Three strictly correlated electrons in a dot of 15 squares

In the continuous plane, the density ρ is constant on unit squares, listed with their lowest corners: A (1,0) 0.2, B (0,1) 0.25, C (1,1) 0.3, D (2,1) 0.25, E (3,1) 0.15, F (4,1) 0.1, G (5,1) 0.1, H (0,2) 0.25, J (1,2) 0.45, K (2,2) 0.3, L (3,2) 0.2, M (4,2) 0.1, P (5,2) 0.1, Q (3,3) 0.15, R (4,3) 0.1. Pairs at distance d repel with w = 1/d. V is the least mean repulsion of any plan, a joint distribution of the 3 positions with density ρ.

Bounds on V are rounded outwards (lower ones down, upper ones up). Gaps come from the printed numbers.

With ∫rρ = (7.25, 6.2) and ∫r²ρ = 38.900, the mean d² of a pair is at most (38.900 − 91.003/3) ≈ 8.566, which would need a fixed centre of mass. As w is falling and convex in d², V ≥ 1.025.

A plan on cell centres becomes a continuous one, with the same distances, when all particles slide together across their cells. This one gives V ≤ 1.308:
probability | cells | d² | repulsion, rounded
0.1 | AJL | 4, 8, 4 | 0.500 + 0.354 + 0.500 = 1.354
0.1 | AJM | 4, 13, 9 | 0.500 + 0.277 + 0.333 = 1.110
0.15 | BEJ | 9, 2, 5 | 0.333 + 0.707 + 0.447 = 1.487
0.1 | BFK | 16, 5, 5 | 0.250 + 0.447 + 0.447 = 1.144
0.1 | CGK | 16, 2, 10 | 0.250 + 0.707 + 0.316 = 1.273
0.1 | CHL | 2, 5, 9 | 0.707 + 0.447 + 0.333 = 1.487
0.1 | CKP | 2, 17, 9 | 0.707 + 0.243 + 0.333 = 1.283
0.15 | DHQ | 5, 5, 10 | 0.447 + 0.447 + 0.316 = 1.210
0.1 | DJR | 2, 8, 10 | 0.707 + 0.354 + 0.316 = 1.377

For a lower bound, take any plan and round each coordinate up or down at random, independently and without bias, to a mesh of spacing h. That adds a variance of h²/6 on average, so if w″ ≤ κ the repulsion rises by at most κh²/6 for each pair and axis, or κh² in all. Lowering 1/d to (3c² − d²)/(2c³) for d < c makes κ = 2/c³. Whatever the plan, each cell's weight goes equally to its corners, giving node occupations m. So for any potential u on the nodes, the rounded plan costs at least the mesh bound, Σmu + min(repulsion − Σu), minimized over all their configurations. For h = 1 and c = 2.5, with an optimal u rounded:
y = 0, x = 1, 2: m = 0.05, 0.05; u = 0.218, 0.277
y = 1, x = 0, 1, 2, 3, 4, 5, 6: m = 0.0625, 0.1875, 0.1875, 0.1, 0.0625, 0.05, 0.025; u = 0.218, 0.396, 0.477, 0.42, 0.279, 0.121, 0
y = 2, x = 0, 1, 2, 3, 4, 5, 6: m = 0.125, 0.3125, 0.325, 0.225, 0.1375, 0.1, 0.05; u = 0.262, 0.475, 0.561, 0.521, 0.349, 0.152, 0.015
y = 3, x = 0, 1, 2, 3, 4, 5, 6: m = 0.0625, 0.175, 0.1875, 0.1625, 0.1375, 0.075, 0.025; u = 0.227, 0.397, 0.488, 0.46, 0.29, 0.127, 0
y = 4, x = 3, 4, 5: m = 0.0375, 0.0625, 0.025; u = 0.269, 0.175, 0.07
Rounded down, Σmu is 1.1343 and the minimum is −0.0377, with particles at (1, 1), (5, 1) and (2, 3).

Finer meshes, with upper bounds from sliding plans across cells of side h (the best of which stands for V in gap/V), give
h | nodes | c | mesh bound | κh², rounded up | V ≥ | V ≤ | gap/V | time
1 | 26 | 2.5 | 1.096 | 0.128 | 0.968 | 1.308 | 28% | 0.03 s
1/2 | 81 | 2.1 | 1.175 | 0.054 | 1.121 | 1.238 | 9.6% | 0.1 s
1/3 | 166 | 2 | 1.191 | 0.028 | 1.163 | 1.227 | 5.2% | 0.6 s
1/4 | 281 | 1.9 | 1.201 | 0.019 | 1.182 | 1.224 | 3.4% | 3 s

Averages over the finest plan (uncertified):
one electron in | the others' centre | nearest neighbour
A, around (1.5, 0.5) | (2.4, 2.5) | 2.1
B, around (0.5, 1.5) | (3.3, 2.1) | 1.9
C, around (1.5, 1.5) | (3.1, 2.4) | 1.9
D, around (2.5, 1.5) | (2.6, 2.8) | 1.9
E, around (3.5, 1.5) | (1.5, 2.1) | 2.1
F, around (4.5, 1.5) | (1.5, 2.0) | 2.7
G, around (5.5, 1.5) | (1.9, 2.1) | 3.2
H, around (0.5, 2.5) | (2.9, 2.1) | 2.0
J, around (1.5, 2.5) | (2.7, 1.8) | 1.9
K, around (2.5, 2.5) | (2.8, 1.7) | 1.9
L, around (3.5, 2.5) | (1.3, 1.8) | 2.2
M, around (4.5, 2.5) | (1.3, 1.9) | 2.6
P, around (5.5, 2.5) | (1.7, 2.0) | 3.0
Q, around (3.5, 3.5) | (1.9, 1.6) | 2.4
R, around (4.5, 3.5) | (1.7, 1.9) | 2.8